Sharing out the kinetic energy in H₇⁶⁺ as a piece of the face-centred cubic lattice

Nuclei 1–7, each of charge 1, are fixed at (0,0,1), (0,1,0), (0,1,2), (1,1,1), (2,0,1), (2,1,0) and (2,2,1), in units of 1.5/√2. An electron in ℝ³, at distances r₁, …, r₇ from them, has H = −½Δ − 1/r₁ − … − 1/r₇ in atomic units. How well do fragments of fewer than 7 nuclei bound its ground energy E from below?

Bounds are rounded outwards (lower ones down, upper ones up). Gaps, and the percentages of them closed, come from the printed bounds.

The point group C₂ makes the sites within {1,6}, {2,5} and {3,7} equivalent. The distances are
site | to 1 | to 2 | to 3 | to 4 | to 5 | to 6 | to 7
1 | 0 | 1.5 | 1.5 | 1.5 | 2.12 | 2.60 | 3
2 | 1.5 | 0 | 2.12 | 1.5 | 2.60 | 2.12 | 2.60
3 | 1.5 | 2.12 | 0 | 1.5 | 2.60 | 3 | 2.60
4 | 1.5 | 1.5 | 1.5 | 0 | 1.5 | 1.5 | 1.5

If H is an average of Hamiltonians with charges on fewer sites, E is at least the average of their ground energies, since H's ground state is a trial state for each of these fragments. If each fragment's weight is shared among its images under C₂, it's enough to match the total charges 2 on {1,6}, 2 on {2,5}, 2 on {3,7} and 1 on {4}. Single atoms do best with charge 7 each and the weights 2/7, 2/7, 2/7 and 1/7, which gives E ≥ −24.5. For more sites, a search with linear programs picks weights, and charges in steps of 0.5. Beyond pairs it skips some sets of sites, favouring the most spread out. Pairs are certified in spheroidal coordinates, larger fragments by Birman–Schwinger.

With nearest-neighbour pairs:
−½Δ − 3/r₁ − 4/r₂ (sites 1.5 apart) ≥ −10.03, weight 1/2
−½Δ − 3/r₁ − 4/r₃ (sites 1.5 apart) ≥ −10.03, weight 1/6
−½Δ − 4/r₃ − 3/r₄ (sites 1.5 apart) ≥ −10.03, weight 1/3
The charges add up: (1/2)(3) + (1/6)(3) = 2 on {1,6}; (1/2)(4) = 2 on {2,5}; (1/6)(4) + (1/3)(4) = 2 on {3,7}; (1/3)(3) = 1 on {4}. So E ≥ −(1/2)(10.03) − (1/6)(10.03) − (1/3)(10.03) ≥ −10.03.

With all pairs:
−½Δ − 3.5/r₁ − 3.5/r₇ (sites 3 apart) ≥ −7.30, weight 4/7
−½Δ − 3.5/r₂ − 3.5/r₄ (sites 1.5 apart) ≥ −8.72, weight 2/7
−½Δ − 3.5/r₂ − 3.5/r₅ (sites 2.60 apart) ≥ −7.49, weight 1/7
The charges add up: (4/7)(3.5) = 2 on {1,6}; (2/7)(3.5) + (1/7)(7) = 2 on {2,5}; (4/7)(3.5) = 2 on {3,7}; (2/7)(3.5) = 1 on {4}. So E ≥ −(4/7)(7.30) − (2/7)(8.72) − (1/7)(7.49) ≥ −7.74.

With triples:
−½Δ − 2.5/r₁ − 2/r₄ − 2.5/r₆ (sites 1.5, 2.60, 1.5 apart) ≥ −5.83, weight 3/10
−½Δ − 2.5/r₁ − 2/r₄ − 2.5/r₇ (sites 1.5, 3, 1.5 apart) ≥ −5.70, weight 1/5
−½Δ − 2/r₂ − 2/r₃ − 2/r₅ (sites 2.12, 2.60, 2.60 apart) ≥ −3.94, weight 1/6
−½Δ − 2.5/r₂ − 2.5/r₃ − 2.5/r₅ ≥ −5.45, weight 1/5
−½Δ − 2.5/r₂ − 2.5/r₃ − 2.5/r₇ (sites 2.12, 2.60, 2.60 apart) ≥ −5.45, weight 2/15
The charges add up: (3/10)(5) + (1/5)(2.5) = 2 on {1,6}; (1/6)(4) + (1/5)(5) + (2/15)(2.5) = 2 on {2,5}; (1/5)(2.5) + (1/6)(2) + (1/5)(2.5) + (2/15)(5) = 2 on {3,7}; (3/10)(2) + (1/5)(2) = 1 on {4}. So E ≥ −(3/10)(5.83) − (1/5)(5.70) − (1/6)(3.94) − (1/5)(5.45) − (2/15)(5.45) ≥ −5.37.

With quadruples:
−½Δ − 1.5/r₁ − 2/r₂ − 2/r₅ − 2/r₇ (sites 1.5, 2.12, 3, 2.60, 2.60, 2.12 apart) ≥ −4.82, weight 2/9
−½Δ − 1.5/r₁ − 1.5/r₂ − 1.5/r₆ − 1.5/r₇ (sites 1.5, 2.60, 3, 2.12, 2.60, 1.5 apart) ≥ −3.76, weight 2/27
−½Δ − 1.5/r₁ − 1.5/r₃ − 1.5/r₆ − 1.5/r₇ (sites 1.5, 2.60, 3, 3, 2.60, 1.5 apart) ≥ −3.59, weight 1/27
−½Δ − 2/r₁ − 1.5/r₄ − 1.5/r₅ − 2/r₇ (sites 1.5, 2.12, 3, 1.5, 1.5, 2.12 apart) ≥ −5.00, weight 2/3
The charges add up: (2/9)(1.5) + (2/27)(3) + (1/27)(3) + (2/3)(2) = 2 on {1,6}; (2/9)(4) + (2/27)(1.5) + (2/3)(1.5) = 2 on {2,5}; (2/9)(2) + (2/27)(1.5) + (1/27)(3) + (2/3)(2) = 2 on {3,7}; (2/3)(1.5) = 1 on {4}. So E ≥ −(2/9)(4.82) − (2/27)(3.76) − (1/27)(3.59) − (2/3)(5.00) ≥ −4.82.

All 7 nuclei together, with 9 Sturmian shells each, give −4.4084 ≤ E ≤ −4.3991 in 1.2 s. Gaps are measured from −4.3991.
fragments | site sets tried | lower | gap/(−E) | previous gap closed | added time
atoms | 4 | −24.5 | 457% | – | –
nearest-neighbour pairs | 5 | −10.03 | 128% | 72% | 0.3 s
all pairs | 12 | −7.74 | 76% | 41% | 0.3 s
triples | 12 | −5.37 | 22% | 71% | 15 s
quadruples | 10 | −4.82 | 9.6% | 57% | 26 s

By weight, the chosen pairs are 2.51 apart, against 2.02 over all 21 pairs. Searching again without one pair and its equivalents takes −7.74 to −7.85 for {1,7}, −7.79 for {2,5} and −7.76 for {2,4}. The pair bound lets each fragment choose its own state, with these uncertified moments:
state | ⟨−½Δ⟩ | ⟨1/r⟩ at 1,6 | ⟨1/r⟩ at 2,5 | ⟨1/r⟩ at 3,7 | ⟨1/r⟩ at 4
{1,7}, charges 3.5, 3.5 | 6.10 | 1.91 | – | 1.91 | –
{2,4}, charges 3.5, 3.5 | 5.45 | – | 2.02 | – | 2.02
{2,5}, charges 3.5, 3.5 | 6.05 | – | 1.93 | – | –
all 7 | 0.96 | 0.724 | 0.698 | 0.628 | 1.26
On average they pay 5.91 of kinetic energy for 13.7 of attraction, where the real state pays 0.96 for 5.4.

The nuclei repel by at least 11.14, so the −10.03 from nearest-neighbour pairs, unlike the atoms' bound, puts this geometry above −0.5, the energy of hydrogen and 6 distant bare nuclei.